The best order of 7 unequal parallel dipoles on a ring

7 classical particles move on a circle of radius 1: 3 of kind A (moment q = 1), 2 of kind B (moment q = 2), 1 of kind C (moment q = 3) and 1 of kind D (moment q = 9). A pair at chord distance r adds qq′/r³. Find the order in the ground state, and enclose its energy E₀.

Bounds, including the cost of other orders, are rounded outwards (lower ones down, upper ones up), and the closest rival's energy down and its slack up. Percentages come from the printed bounds.

Clusters first. Each pair is best off diametrically opposite, which gives AA 3 × 0.125, AB 6 × 0.25, AC 3 × 0.375, AD 3 × 1.125, BB 1 × 0.5, BC 2 × 0.75, BD 2 × 2.25, CD 1 × 3.375. So E₀ ≥ 16.25. The sum of a triple's three such pair energies has the minimum (certified as below) AAA 0.5774 (×1), AAB 0.9428 (×6), AAC 1.2855 (×3), AAD 3.1806 (×3), ABB 1.5032 (×3), ABC 2.0269 (×6), ABD 4.9086 (×6), ACD 6.5369 (×3), BBC 3.0566 (×1), BBD 7.1118 (×1), BCD 9.1558 (×2). Each pair lies in 5 triples, and dividing the total by 5 gives E₀ ≥ 22.76. The 35 clusters of 4, divided by 10, give 30.46. The 21 clusters of 5, divided by 10, give 39.67.

In a fixed cyclic order a pair's angle θ stays between 0 and 2π, and with r = 2 sin(θ/2) its energy has a second derivative of at least (3/32)qq′. Under shifts δ with Σqδ = 0, the pairs' Taylor terms ½ × (3/32)qq′(δ − δ′)² add up to (57/64)Σqδ², as Σq = 19. So trial angles with net torques G (per radian) bound their whole order by E ≥ E_trial − Σ (16/57)G²/q. Take ABACBAD at 0, 43.7, 86.6, 133.9, 189.1, 233.1, 296.6 degrees. For each later particle, a row gives the distance, the pair energy and the torque on that particle, each calculated from the angles.
A₁ | 0.744, 4.8494, 18.1406 | 1.372, 0.3875, 0.6168 | 1.84, 0.4813, 0.3072 | 1.994, 0.2524, −0.0301 | 1.789, 0.1746, −0.1309 | 1.051, 7.7536, −18.8313
B₂ | 0.731, 5.1122, 19.5169 | 1.417, 2.1103, 3.1544 | 1.91, 0.5745, 0.2684 | 1.993, 0.2525, −0.0311 | 1.609, 4.3232, −4.7898
A₃ | 0.802, 5.8092, 19.8977 | 1.56, 0.527, 0.6345 | 1.915, 0.1424, 0.0643 | 1.932, 1.2483, −0.5017
C₄ | 0.927, 7.542, 21.6397 | 1.523, 0.8491, 1.084 | 1.977, 3.4928, 0.797
B₅ | 0.749, 4.7557, 17.6561 | 1.613, 4.29, 4.7184
A₆ | 1.052, 7.7209, 18.7151
particle | G | slack
A₁ | −0.0723 | 0.0015
B₂ | 0.0218 | 6.7×10⁻⁵
A₃ | 0.0389 | 0.00042
C₄ | −0.1614 | 0.0024
B₅ | 0.138 | 0.0027
A₆ | −0.0727 | 0.0015
D₇ | 0.1077 | 0.00036
The rows' pair energies sum to 13.8988 + 12.3727 + 7.7269 + 11.8839 + 9.0457 + 7.7209. The minimum for ABACBAD is therefore in [62.6399, 62.6489].

trial for ABACBAD | lower | upper | gap/E₀
equal spacing | −600 | 70 | 1100%
equilibrium rounded to 5° | 7 | 64 | 91%
equilibrium rounded to 1° | 62.14 | 62.66 | 0.83%
equilibrium rounded to 0.1° | 62.6399 | 62.6489 | 0.014%
Measured from the final upper bound, the cluster bounds leave 74%, 64%, 51% and 37%.

The closest rival, ABBACAD, taken at 0, 43.8, 93.8, 136.6, 183.9, 232.6, 296.6, has the torques 0.007, 0.038, −0.106, 0.111, −0.036, 0.01, −0.024, so it can't go below its energy less its slack, 62.6793 − 0.0055 = 62.6738. Certifying all 30 orders (up to rotation and reflection) at their equilibria, in interval arithmetic, took 0.04 s. The table has the lowest 14 and the highest two.
rank | order | spacings, each to the nearest degree | E, at least
1 | ABACBAD | 44, 43, 47, 55, 44, 64, 63 | 62.64877
2 | ABBACAD | 44, 50, 43, 47, 49, 64, 63 | 62.6792
3 | AACBBAD | 37, 47, 55, 50, 44, 63, 63 | 62.7010
4 | ABABCAD | 44, 43, 43, 55, 49, 64, 63 | 62.860
5 | AABCBAD | 37, 43, 55, 55, 44, 63, 63 | 62.876
6 | AABBCAD | 37, 43, 50, 55, 49, 64, 63 | 62.923
7 | ABACABD | 44, 43, 47, 47, 43, 73, 63 | 63.210
8 | AACABBD | 37, 47, 47, 43, 50, 73, 63 | 63.357
9 | AACBABD | 37, 47, 55, 43, 43, 73, 63 | 63.416
10 | AABCABD | 37, 43, 55, 47, 43, 73, 63 | 63.426
11 | ABABDAC | 43, 43, 43, 73, 64, 49, 47 | 63.433
12 | AABDABC | 36, 43, 72, 63, 44, 55, 47 | 63.610
13 | AABACBD | 37, 42, 43, 47, 56, 73, 62 | 63.68
14 | AABBDAC | 36, 42, 50, 73, 64, 48, 47 | 63.77
29 | AAABBDC | 35, 35, 42, 50, 72, 79, 46 | 65.59
30 | AAABCDB | 35, 35, 42, 55, 79, 72, 42 | 65.78
The first equilibrium's energy is at most 62.64878. So 62.64877 ≤ E₀ ≤ 62.64878, and the ground state is ABACBAD. Any inequivalent order costs at least 0.030 more, about 0.048% of E₀.